Bose–Hubbard model on the body-centred cubic lattice at fixed chemical potential: moment bootstrap

Each site of the infinite body-centred cubic lattice holds any number of bosons, n = b†b. A site has 8 neighbours.
H = −Σ_⟨ij⟩ (b_i†b_j + h.c.) + 4 Σ n_i(n_i − 1) − 2 Σ n_i.
Bound e, the lowest energy per site over all particle numbers.

Bounds and proved ranges are rounded outwards (lower ends down, upper ends up). Gaps come from the rounded bounds.

For a first lower bound, dropping (b_i − b_j)†(b_i − b_j) ≥ 0 from every bond leaves 4n(n − 1) − 10n on each site. For n = 0, 1, 2, … this convex function starts 0, −10, −12, −6, 8, so e ≥ −12.

Trial states give the upper bounds −7.959 from a mean-field product with ⟨n⟩ = 1.50 and |⟨b⟩| = 1.17; −7.977 from a product of clusters of 4 sites.

The bootstrap works with the moments of a large periodic lattice's ground state, which stays a ground state when averaged over the space group, complex conjugation and the global phase. Let 1 be a neighbour of site 0, and average over the choices. Then
e = −2⟨n⟩ + 4⟨b†²b²⟩ − 8⟨b₀†b₁⟩.
Minimizing this under constraints that the ground state obeys gives a lower bound. For any operators O, the matrix ⟨O†O′⟩ is positive (positivity), and ⟨[H, O]⟩ = 0 (stationarity). As no O can lower the energy, the matrix G(O, O′) = ½⟨O†[H, O′] + O′†[H, O]⟩ is positive too (stability). For example,
G(b, b) = 2⟨n⟩ − 8⟨b†²b²⟩ + 8⟨b₀†b₁⟩
G(b†, b†) = −2 + 14⟨n⟩ + 8⟨b†²b²⟩ − 8⟨b₀†b₁⟩
G(n, n) = 8⟨b₀†b₁⟩
G(b², b²) = −4⟨b†²b²⟩ − 16⟨b†³b³⟩ + 16⟨b₀†²b₀b₁⟩
G(b†b², b†b²) = −6⟨b†²b²⟩ − 22⟨b†³b³⟩ − 8⟨b†⁴b⁴⟩ + 16⟨b₀†²b₀b₁⟩ + 8⟨b₀†³b₀²b₁⟩
G(b†², b†²) = 8 + 112⟨n⟩ + 100⟨b†²b²⟩ + 16⟨b†³b³⟩ − 32⟨b₀†b₁⟩ − 16⟨b₀†²b₀b₁⟩
G(b, b†b²) = −6⟨b†²b²⟩ − 8⟨b†³b³⟩ + 8⟨b₀†²b₀b₁⟩

The first rung is positivity for the operators 1, b₀², b₀³, and b, b† and n on site 0 and its 8 neighbours. Later rungs add stationarity and stability, which grow with the moments in use, and these groups of operators with their adjoints (not counting any that the first rung has):
hops (16 operators): b_i†b_j, n_j on bonds at site 0
cubics (82 operators): b_i, n_i b_i, n_i b_j, b_i†b_j² on the hops' bonds
pairs (33 operators): b_i², b_i b_j there
quartics (49 operators): b_i†²b_i², b_i†²b_i b_j, n_i n_j there
integers: ⟨O†(n₀ − m)(n₀ − m − 1)O′⟩ is positive, for m = 0…3 and O of degree 2 or less
Each dual certificate is checked in interval arithmetic. Its residual is controlled by a priori bounds ⟨b†ᵏbᵏ⟩ ≤ 2.3, 2.9, 3.8, 6.0, … for k = 1, 2, …, which follow from G(bᵏ, bᵏ) ≥ 0.

Each row keeps the earlier constraints. Where there was a choice, the first column shows the gap that each candidate would leave, and the best was taken. Gaps to −7.977 are relative to the size of the best trial state's hopping energy, which is 11.0.
gap if added | added | moments | largest matrix | e ≥ | gap | seconds (other candidates excluded)
– | first rung | 11 | 10 | −12.251 | 39% | 0.03
– | stationarity and stability | 18 | 10 | −12.251 | 39% | 0.03
hops 6.9%, cubics 12%, pairs 39%, quartics 29%, integers 37% | hops | 87 | 26 | −8.739 | 6.9% | 0.1
cubics 4.0%, pairs 5.4%, quartics 3.6%, integers 6.9% | quartics | 215 | 75 | −8.374 | 3.6% | 0.4
cubics 3.0%, pairs 3.6%, integers 3.3% | cubics | 611 | 75 | −8.305 | 3.0% | 3
pairs 3.0%, integers 3.0% | pairs | 611 | 75 | −8.304 | 3.0% | 3
– | integers | 611 | 75 | −8.303 | 3.0% | 3
The last rung has 36 stationarity equations. Its gap is 5.7% without stability, 4.3% without hops, 4.0%* without quartics, 3.3% without cubics and still 3.0% without any one of stationarity, pairs or integers. An asterisk means that the solver stalled short of the optimum, and the entry is the best that was certified with those constraints or some of them.

Some optimal moments of the first and last rungs follow. They are uncertified, and quantities at an optimum use their unrounded values. Extremizing a moment on the last rung, with the energy held below the best trial state's, proves a range for it. A dash marks a first-rung moment that isn't in e.
moment | first rung | last rung | proved range
⟨n⟩ | 1.75 | 1.53 | 1.39 to 1.60
⟨b†²b²⟩ | 1.31 | 1.50 | 1.19 to 1.66
⟨b₀†b₁⟩ | 1.75 | 1.41 | 1.24 to 1.47
⟨n₀n₁⟩ | – | 2.24 | 1.86 to 2.46
⟨b†³b³⟩ | – | 0.89 | 0.59 to 1.05
At the last optimum, G(b, b†b²)² ≤ G(b, b) G(b†b², b†b²) reads 2.39² ≤ 2.30 × 6.21. The density is strictly between 1 and 2, which excludes a Mott insulator of integer filling. In all, −8.303 ≤ e ≤ −7.977. Fitted to the last rung's moments, the operator A ≈ b₀ + 0.41n₀b₀ − 0.17 Σ_j b_j + 0.014n₀ Σ_j b_j − 0.032 Σ_j n_j b_j has ⟨A†A⟩ = 0.000025 before rounding, against 1.5 for its first term alone, so its square is a nearly tight constraint.

With stationarity, stability, hops, quartics and cubics added, at other chemical potentials:
coefficient of Σ n | e ≥ | trial state's e | ⟨n⟩
2 | −3.28 | −3.03 | 0.83 to 1.06
0 | −5.53 | −5.23 | 1.11 to 1.33
−4 | −11.62 | −11.24 | 1.65 to 1.86
−6 | −15.46 | −15.06 | 1.92 to 2.12